What does it cost to align the spins of Bk⁵⁵⁺?

Bk⁵⁵⁺ (molybdenum-like berkelium) has 42 electrons and a fixed nucleus, with H = Σᵢ(−½∇ᵢ² − 97/rᵢ) + W (continuum, nonrelativistic, atomic units), where W sums 1/rᵢⱼ over 861 pairs. Bound the lowest energy E(S) at total spin S = 0, 3, 6, 9, 13, 16, 20 and 21, and compare it with the ground state's, E₀.

Bounds, including those on the percentage cost of full polarization, are rounded outwards (lower ones down, upper ones up). Gaps and percentages come from the printed numbers.

The Hartree–Fock determinant [Kr] 4d⁶ ⁵D gives E₀ ≤ −26841. A multiplet of spin S or more has a component with 21 + S electrons up and 21 − S down, which fill levels separately. Without W, shell n holds n² of each at −4704.5/n²:

S | up, by shell | down, by shell | Σ 1/(2n²) | E(S) ≥
0 | 1 + 4 + 9 + 7 | 1 + 4 + 9 + 7 | 55/16 | −32344
3 | 1 + 4 + 9 + 10 | 1 + 4 + 9 + 4 | 55/16 | −32344
6 | 1 + 4 + 9 + 13 | 1 + 4 + 9 + 1 | 55/16 | −32344
9 | 1 + 4 + 9 + 16 | 1 + 4 + 7 | 61/18 | −31887
13 | 1 + 4 + 9 + 16 + 4 | 1 + 4 + 3 | 487/150 | −30548
16 | 1 + 4 + 9 + 16 + 7 | 1 + 4 | 157/50 | −29545
20 | 1 + 4 + 9 + 16 + 11 | 1 | 68/25 | −25593
21 | 1 + 4 + 9 + 16 + 12 | 0 | 56/25 | −21077

This already excludes S ≥ 20 for the ground state. Smearing the 42 electrons to Gaussians of width s lowers their repulsion, and their difference from a screening charge (charges q shaped like exp(−r²/a²)) has a positive Coulomb energy. Dropping that square gives Onsager's inequality W ≥ Σᵢu(rᵢ) − D, with u(r) = maxₛ[Σq erf(r/√(a² + s²))/r − 1/(√(2π)s)] and D = ΣΣqq′/√(π(a² + a′²)). That leaves independent electrons, whose lowest levels we add up. In −½∇² − 97/r + u with no condition on the spin, (q, a) = (1.7, 0.015), (5.3, 0.041), (15.8, 0.1), (19.1, 0.25) gives D ≤ 5196.98 and, per electron, the lower bounds 1s² −4261.59, 2s² −843.06, 2p⁶ −822.58, 3s² −295.26, 3p⁶ −285.21, 3d¹⁰ −266.24, 4s² −141.08, 4p⁶ −136.35, 4d⁶ −127.75, so E₀ ≥ −21975.72 − 5196.98 ≥ −27173.

Refitting the screening for each S, and taking a determinant of that spin, brackets each excitation energy:

S | determinant | E(S) ≤ | E(S) ≥ | E(S) − E₀
0 | [Kr] 4d⁶ | −26841 | −27173 | 0 to 332
3 | [Kr] 4d⁵ 4f | −26831 | −27162 | 0 to 342
6 | [Ar] 3d¹⁰ 4s² 4p³ 4d⁵ 4f⁴ | −26776 | −27104 | 0 to 397
9 | [Ar] 3d⁸ 4s 4p³ 4d⁵ 4f⁷ | −26463 | −26779 | 62 to 710
13 | [Ne] 3s² 3p⁵ 3d⁵ 4s 4p³ 4d⁵ 4f⁷ 5s 5p³ | −25698 | −25985 | 856 to 1475
16 | [Ne] 3s 3p³ 3d⁵ 4s 4p³ 4d⁵ 4f⁷ 5s 5p³ 5d³ | −25041 | −25302 | 1539 to 2132
20 | 1s² 2s 2p³ 3s 3p³ 3d⁵ 4s 4p³ 4d⁵ 4f⁷ 5s 5p³ 5d⁵ 5f² | −21872 | −22066 | 4775 to 5301
21 | 1s 2s 2p³ 3s 3p³ 3d⁵ 4s 4p³ 4d⁵ 4f⁷ 5s 5p³ 5d⁵ 5f³ | −17592 | −17750 | 9091 to 9581

Here are the certificates for four of these rows. For S = 6, (q, a) = (1.6, 0.015), (5.9, 0.042), (17, 0.11), (17.4, 0.25) and D ≤ 5210.92 (the unrounded sum of self-energies near 68.1, 331, 1048, 483 and cross terms near 239, 276, 125, 961, 457, 1222). For S = 9, (q, a) = (1.7, 0.015), (6.1, 0.043), (14.4, 0.11), (19.6, 0.24) and D ≤ 5073.65 (the unrounded sum of self-energies near 76.9, 345, 752, 639 and cross terms near 257, 249, 156, 839, 553, 1206). For S = 16, (q, a) = (2.3, 0.017), (8.7, 0.055), (15.7, 0.16), (15.3, 0.37) and D ≤ 4277.70 (the unrounded sum of self-energies near 124, 549, 615, 252 and cross terms near 392, 253, 107, 911, 402, 672). For S = 21, (q, a) = (1.7, 0.024), (5.9, 0.066), (16.1, 0.17), (18.2, 0.38) and D ≤ 3343.39 (the unrounded sum of self-energies near 48.0, 210, 608, 348 and cross terms near 161, 180, 91.7, 588, 314, 794). Lower bounds on the filled levels:

subshell | S = 6 | S = 9 | S = 16 | S = 21
1s | 1↑ 1↓ −4265.32 | 1↑ 1↓ −4271.23 | 1↑ 1↓ −4307.34 | 1↑ −4413.45
2s | 1↑ 1↓ −843.51 | 1↑ 1↓ −849.56 | 1↑ 1↓ −880.60 | 1↑ −933.52
2p | 3↑ 3↓ −823.44 | 3↑ 3↓ −829.77 | 3↑ 3↓ −862.05 | 3↑ −923.06
3s | 1↑ 1↓ −294.10 | 1↑ 1↓ −296.96 | 1↑ −317.04 | 1↑ −338.41
3p | 3↑ 3↓ −284.11 | 3↑ 3↓ −287.24 | 3↑ −308.38 | 3↑ −332.18
3d | 5↑ 5↓ −265.22 | 5↑ 3↓ −269.13 | 5↑ −292.77 | 5↑ −319.90
4s | 1↑ 1↓ −140.58 | 1↑ −141.47 | 1↑ −150.69 | 1↑ −159.01
4p | 3↑ −135.85 | 3↑ −136.80 | 3↑ −146.42 | 3↑ −155.48
4d | 5↑ −127.18 | 5↑ −128.27 | 5↑ −138.78 | 5↑ −148.63
4f | 4↑ −116.11 | 7↑ −117.24 | 7↑ −129.35 | 7↑ −139.09
5s | empty | empty | 1↑ −86.48 | 1↑ −89.97
5p | empty | empty | 3↑ −84.26 | 3↑ −88.02
5d | empty | empty | 3↑ −80.33 | 5↑ −84.31
5f | empty | empty | empty | 3↑ −79.28

So E(6) ≥ −21892.41 − 5210.92 ≥ −27104, E(9) ≥ −21704.50 − 5073.65 ≥ −26779, E(16) ≥ −21023.76 − 4277.70 ≥ −25302 and E(21) ≥ −14406.25 − 3343.39 ≥ −17750. As −26779 > −26841, every ground state of Bk⁵⁵⁺ has S ≤ 8. S = 6 is not excluded: its determinant is 65 above the best one, but its gap is 328. Between neighbouring rows the bounds prove E(9) < E(13), E(13) < E(16), E(16) < E(20) and E(20) < E(21).

Each gap, split by evaluating the steps in the determinant, against its exchange energy X (uncertified):

S | gap | smearing loss | dropped square | the rest | X | gap/X
0 | 332 | 146 | 184 | 2 | 352 | 0.94
3 | 331 | 146 | 183 | 2 | 353 | 0.94
6 | 328 | 144 | 181 | 3 | 357 | 0.92
9 | 316 | 138 | 175 | 3 | 355 | 0.89
13 | 287 | 123 | 161 | 3 | 338 | 0.85
16 | 261 | 111 | 148 | 2 | 334 | 0.78
20 | 194 | 79 | 113 | 2 | 304 | 0.64
21 | 158 | 58 | 98 | 2 | 281 | 0.56

From S = 0 to 21 the antiparallel pairs, which no Fermi hole keeps apart, go from 441 to 0, and the smearing loss from 41% to 21% of X. Full polarization costs between 33.8% and 35.3% of the total binding energy.